The head of the 1 ← 0 band of ⁶⁶Zn³⁵Cl

For the ²Σ⁺ state of ⁶⁶Zn³⁵Cl, with electron spin ignored, let ρ = r/(2.156 Å) > 0 be the scaled bond length and z = 1 − 1/ρ. At rotational quantum number J, in cm⁻¹,

H_J = 0.1587(−d²/dρ² + J(J + 1)/ρ²) + V, V = 230600z² − 251000z³ − 192000z⁴ − 1494000z⁵ + 12000000z⁶.

The constant B = 0.1587 belongs to the reduced mass 22.849 u. V was fitted to CCSD(T)/def2-TZVPP energies from 1.96 to 2.55 Å (rms error 2 cm⁻¹ about its unrounded minimum) and made to keep a single well outside that range; the rounded numbers define H_J.

Its eigenvalues are E(v, J), v = 0, 1, …. The R branch has lines R(J) = E(1, J + 1) − E(0, J). Find a J at which they stop rising and turn back, and prove it. All claims are about this model, not about experiment.

Bounds, including derived ones, are rounded outwards (lower ones down, upper ones up). Widths come from the rounded bounds, not all of which are printed.

An uncertified grid solution has rotational constants B₀ = 0.1582842 and B₁ = 0.1574466. With m = J + 1 the lines are then near 379.54 + 0.3157308m − 0.0008376m², highest at J ≈ 187.47. The centrifugal term −4Dm³, with D = 0.1587²/230600 = 1.09×10⁻⁷, moves this to 165.8, and the grid's own lines peak at J = 162. A proof needs opposite signs for

R(162) − R(161) = E(1, 163) − E(1, 162) − E(0, 162) + E(0, 161),
R(163) − R(162) = E(1, 164) − E(1, 163) − E(0, 163) + E(0, 162).

Upper bounds alone decide neither. Sharp lower bounds up to v = 1 need a rough one on v = 2. Sturm's theorem gives V ≥ 172000(z + 0.004)² − 12 on z < 1. This Kratzer potential has the exact levels 172000·1.004²·(1 − g/n²) − 12, with g = 172000/0.1587 = 1083805.92 and n = v + ½ + √(g + (J + ½)²). Hence E(2, 161) ≥ 4863 (n = 1056.012303), E(2, 162) ≥ 4912.1 (n = 1056.166063), E(2, 163) ≥ 4961.4 (n = 1056.320750) and E(2, 164) ≥ 5011 (n = 1056.476363).

At J = 163, the 2 functions ρ^(1175.6 + k) exp(−1150ρ), k = 0, 1, have Ritz values θ = 4343.836, 4700.789, rounded up. The residuals (H − θᵢ)φᵢ of the Ritz vectors have the Gram matrix

G ≈ [30.58, −2.025; −2.025, 119.6].

The distances to 4961.4 are d = 617.6, 260.6. Lehmann's lower bounds are the eigenvalues of the matrix form of Temple's formula,

θᵢδᵢⱼ − Gᵢⱼ/√(dᵢdⱼ) ≈ [4343.786, 0.005; 0.005, 4700.329],

namely E(0, 163) ≥ 4343.786 and E(1, 163) ≥ 4700.329.

The table's first two rows take their upper bounds from ρ^1175.6 to ρ^1176.6, times exp(−1150ρ), and each later row adds one power at either end. Widths of enclosures are relative to 2B = 0.3174, the spacing of lines near the band's origin. Bounds that are not printed are kept to 7 decimals. Lehmann's times leave out optimizing the Kratzer potential and the exponents.

lower bounds | width of E(0, 163) | width of E(1, 163) | R(162) − R(161) | R(163) − R(162) | time
Kratzer | 6900% | 18500% | [−81, 81] | [−81, 81] | 200 ms
Lehmann, 2 functions | 16% | 145% | [−0.6, 0.6] | [−0.6, 0.6] | 20 ms
Lehmann, 4 functions | 0.067% | 144% | [−0.46, 0.46] | [−0.46, 0.46] | 20 ms
Lehmann, 6 functions | 0.0054% | 0.098% | [0.00057, 0.00123] | [−0.00172, −0.00104] | 30 ms
Lehmann, 8 functions | 3.2×10⁻⁵% | 0.0028% | [0.000894, 0.000911] | [−0.001385, −0.001364] | 30 ms
Lehmann, 10 functions | 3.2×10⁻⁵% | 6.3×10⁻⁵% | [0.0009033, 0.0009039] | [−0.0013742, −0.0013736] | 40 ms

Both signs are first decided with 6 functions. The last row gives

J | E(0, J) | E(1, J + 1) | R(J)
161 | [4244.6923417, 4244.6923418] | [4651.2559035, 4651.2559037] | [406.5635617, 406.5635620]
162 | [4294.1087405, 4294.1087406] | [4700.6732059, 4700.6732061] | [406.5644653, 406.5644656]
163 | [4343.8067884, 4343.8067885] | [4750.3698799, 4750.3698801] | [406.5630914, 406.5630917]

So the R branch of ⁶⁶Zn³⁵Cl turns back at J = 162, about 27.0 cm⁻¹ above the band's origin. The rigid estimate 187.47 is 25 lines too late, and the corrected one, 165.8, is 4 lines too late.

Gaps and ratios use the printed bounds unless stated. Intermediate decimals and uncertified values are each rounded from full precision, but the formula for the lines and both estimates of J use the printed constants.